Delsarte–Yudin bounds for 14 axes on ℝP³ with the flat-topped repulsion exp(−(r/0.6)³)

N = 14 undirected axes in ℝ⁴ act as classical particles. Two at an angle θ have the distance r = sin θ. (As unit quaternions they are orientations of a rigid body, and θ is half the rotation angle.) The energy E sums exp(−(r/0.6)³) over all 91 pairs, and E₀ is its minimum. Particles may coincide.

Bounds are rounded outwards (lower ones down, upper ones up). Gaps and the slack on the trial come from the printed bounds, and shares of the slack are rounded so that they add up.

Write exp(−(r/0.6)³) as f(t), with t = cos²θ. The zonal polynomials of ℝP³ are P₁ = (4t − 1)/3, P₂ = (16t² − 12t + 1)/5, P₃ = (64t³ − 80t² + 24t − 1)/7, P₄ = (256t⁴ − 448t³ + 240t² − 40t + 1)/9, P₅ = (1024t⁵ − 2304t⁴ + 1792t³ − 560t² + 60t − 1)/11, … By the addition theorem, each structure factor S_k = 1 + (1/7) Σ_pairs P_k(t) is a sum of squares. For h = Σ c_k P_k,
E = 98 c₀ − 7 h(1) + Σ_pairs (f − h) + 7 Σ_(k≥1) c_k S_k,
so E₀ ≥ 98 c₀ − 7 h(1) if h ≤ f and c₁, c₂, … ≥ 0. Numerically f = 0.119 + 0.531 P₁ + 0.408 P₂ + 0.0679 P₃ − 0.0611 P₄ − 0.0430 P₅ − 0.0135 P₆ + … The negative P₄ term rules out h = f.

Linear programs find h, and interval arithmetic proves h ≤ f. The dual optimum (uncertified) gives a particle w partners at each contact point t, and its first negative S_k shows the least degree worth trying next.
degree | t (w) with w ≥ 0.01 | f(t) | lower bound | next S_k ≤ −0.002 (k ≤ 20) | seconds
1 | 0.192 (13) | 0.035 | 3.15 | S₂ = −0.86 | 0.04
2 | 0 (4.7), 0.3 (8.3) | 0.01, 0.066 | 4.194 | S₅ = −0.33 | 0.04
5 | 0.013 (5.1), 0.308 (7.9) | 0.011, 0.07 | 4.227 | – | 0.04

The best of 300 descents has, numerically, 4 kinds of site (4 + 4 + 4 + 2), with t from 0 to 0.384. Its S_k start 0.0014, 0.0092, 1.4, 1.5, 0.55, 0.93. Its verified energy gives 4.227 ≤ E₀ ≤ 4.364. Relative to the upper bound, the gap is 28% at degree 1, 3.9% at 2 and 3.1% at 5.

A short certificate is exactly
h = 0.0916 + 0.366 P₁ + 0.207 P₂ + 0.015 P₅,
with h ≤ f proved on 9 subintervals. It has h(1) = 0.6796 against f(1) = 1, so E₀ ≥ 4.219. Its slack on the trial is 0.145. From unrounded values, the S_k supply 51.9% of that, including S₁ (2.4%), S₂ (9.3%) and S₅ (40.2%). The table shares out the rest, assigning the trial's pairs to the nearest local minimum of f − h.
t | P₁, P₂, P₅ | f | h | pairs | share of slack
0.009 | −0.321, 0.179, −0.046 | 0.0104 | 0.0103 | 43 | 16.7%
0.307 | 0.076, −0.235, −0.108 | 0.0692 | 0.0691 | 48 | 31.4%
1 | 1, 1, 1 | 1.0000 | 0.6796 | 0 | 0%

The same h gives E₀ ≥ 0.0458N² − 0.3398N for every N.
N | lower | upper
12 | 2.5176 | 2.5487
13 | 3.322 | 3.459
14 | 4.219 | 4.364
15 | 5.208 | 5.374
16 | 6.288 | 6.566